Effective mass along ∇x from the ground state's density, in a base-centred monoclinic lattice with space group C2/c

In the infinite continuum, H = −∇² + (∇²√ρ)/√ρ has ground state √ρ, where

ρ = 1 + 0.7 C₁ − 0.35 C₂
C₁ = cos x cos y
C₂ = sin(x + z) sin y

The coordinates are the phases of the reciprocal basis vectors, in which ∇² = ∂x² + 0.5∂x∂z + 0.75∂y² + 2∂z². For small k along ∇x the lowest band is φ|k|². Bound φ = m/m*, which is also a mean-field condensate's superfluid fraction at this density.

Bounds are rounded outwards (lower ones down, upper ones up). Percentages come from the printed numbers.

For periodic u, the state √ρ exp(iκ(x + u)) has energy κ²J, where J = ⟨ρ|∇(x + u)|²⟩ is a mean over the cell. The best u is exact to order κ², so φ = min J. Subdividing the cell proves 0.21 ≤ ρ ≤ 1.79, so φ ≥ 0.21. By Cauchy–Schwarz, any conserved current also gives a lower bound. A uniform one gives φ ≥ 1/⟨1/ρ⟩ ≥ 0.81. At fixed x, ρ averages to 1, so no u(x) improves on φ ≤ 1.

Any u has a residual r = ∇·ρ∇(x + u), and correcting it would lower J by exactly ⟨r (−∇·ρ∇)⁻¹ r⟩. Replacing ρ there by its extremes puts the minimum between J − R/0.21 and J − R/1.79, where R = ⟨r (−∇²)⁻¹ r⟩. These eight waves are needed, with −∇²f = tf:

wave | t | mean square
f₁ = sin x cos y | 1.75 | 1/4
f₂ = cos(x + z) sin y | 4.25 | 1/4
f₃ = sin 2x | 4 | 1/2
f₄ = sin 2y cos z | 5 | 1/4
f₅ = sin 2x cos 2y | 7 | 1/4
f₆ = cos(2x + z) sin 2y | 10 | 1/4
f₇ = sin(2x + 2z) | 14 | 1/2
f₈ = sin(2x + 2z) cos 2y | 17 | 1/4

∇x·∇C₁ = −f₁ and ∇x·∇C₂ = 1.25 f₂. So u = 0 has r = −0.7 f₁ − 0.4375 f₂ and R = 0.7²×(1/4)/1.75 + 0.4375²×(1/4)/4.25 ≈ 0.08126, giving 0.613 ≤ φ ≤ 0.955, which gains nothing from below. Next vary u in f₁ and f₂.

−∇·(C₁∇f₁) = (1/2) f₃ + (7/8) f₅
−∇·(C₂∇f₁) = (5/16) f₄ − (15/16) f₆
−∇·(C₁∇f₂) = (15/16) f₄ + (25/16) f₆
−∇·(C₂∇f₂) = (7/4) f₇ − (17/8) f₈

With coefficients c₁ and c₂, J = 1 + 0.35 c₁ + 0.21875 c₂ + 0.4375 c₁² + 1.0625 c₂². Near its minimum, u = −0.4 f₁ − 0.1 f₂ has J ≈ 0.9188 and
r = −0.0125 f₂ + 0.14 f₃ + 0.021875 f₄ + 0.245 f₅ + 0.240625 f₆ − 0.06125 f₇ + 0.074375 f₈.
Then R ≈ 0.00629 (its largest parts being 39% from f₃, 34% from f₅ and 23% from f₆), so 0.888 ≤ φ ≤ 0.916. The best u has the symmetry of ∇x·∇ρ, and all such waves up to a cutoff give:

symmetrized waves in u | J ≤ | φ ≥ | φ ≤ | width/(1 − φ) | time
4 with t ≤ 4.25 | 0.917 | 0.895 | 0.914 | 21% | 1 ms
9 with t ≤ 8 | 0.9138 | 0.9026 | 0.9125 | 11% | 5 ms
20 with t ≤ 13.25 | 0.9115 | 0.9086 | 0.9112 | 2.9% | 0.9 ms
44 with t ≤ 21.25 | 0.91081 | 0.91031 | 0.91076 | 0.50% | 1 ms
97 with t ≤ 37 | 0.910685 | 0.910613 | 0.910677 | 0.072% | 6 ms
214 with t ≤ 63.25 | 0.9106638 | 0.9106590 | 0.9106632 | 0.0047% | 4 ms
471 with t ≤ 106.25 | 0.91066229 | 0.91066210 | 0.91066227 | 0.00019% | 24 ms

So 1.09810193 ≤ m*/m ≤ 1.09810214. Second order in ρ − 1 gives 1 − 0.08126, which is provably too high, by about 9.0% of 1 − φ. Along ∇y, φ lies in [0.9366, 0.9367], so that direction is lighter. Along ∇z, φ lies in [0.9776, 0.9777], so that direction is lighter.

Changing the modulation gives:

ρ | second order | certified φ
1 + 0.35 C₁ − 0.175 C₂ | 0.9797 | [0.9792, 0.9793]
1 − 0.35 C₂ | 0.9887 | [0.9885, 0.9886]
1 + 0.7 C₁ | 0.9300 | [0.9243, 0.9244]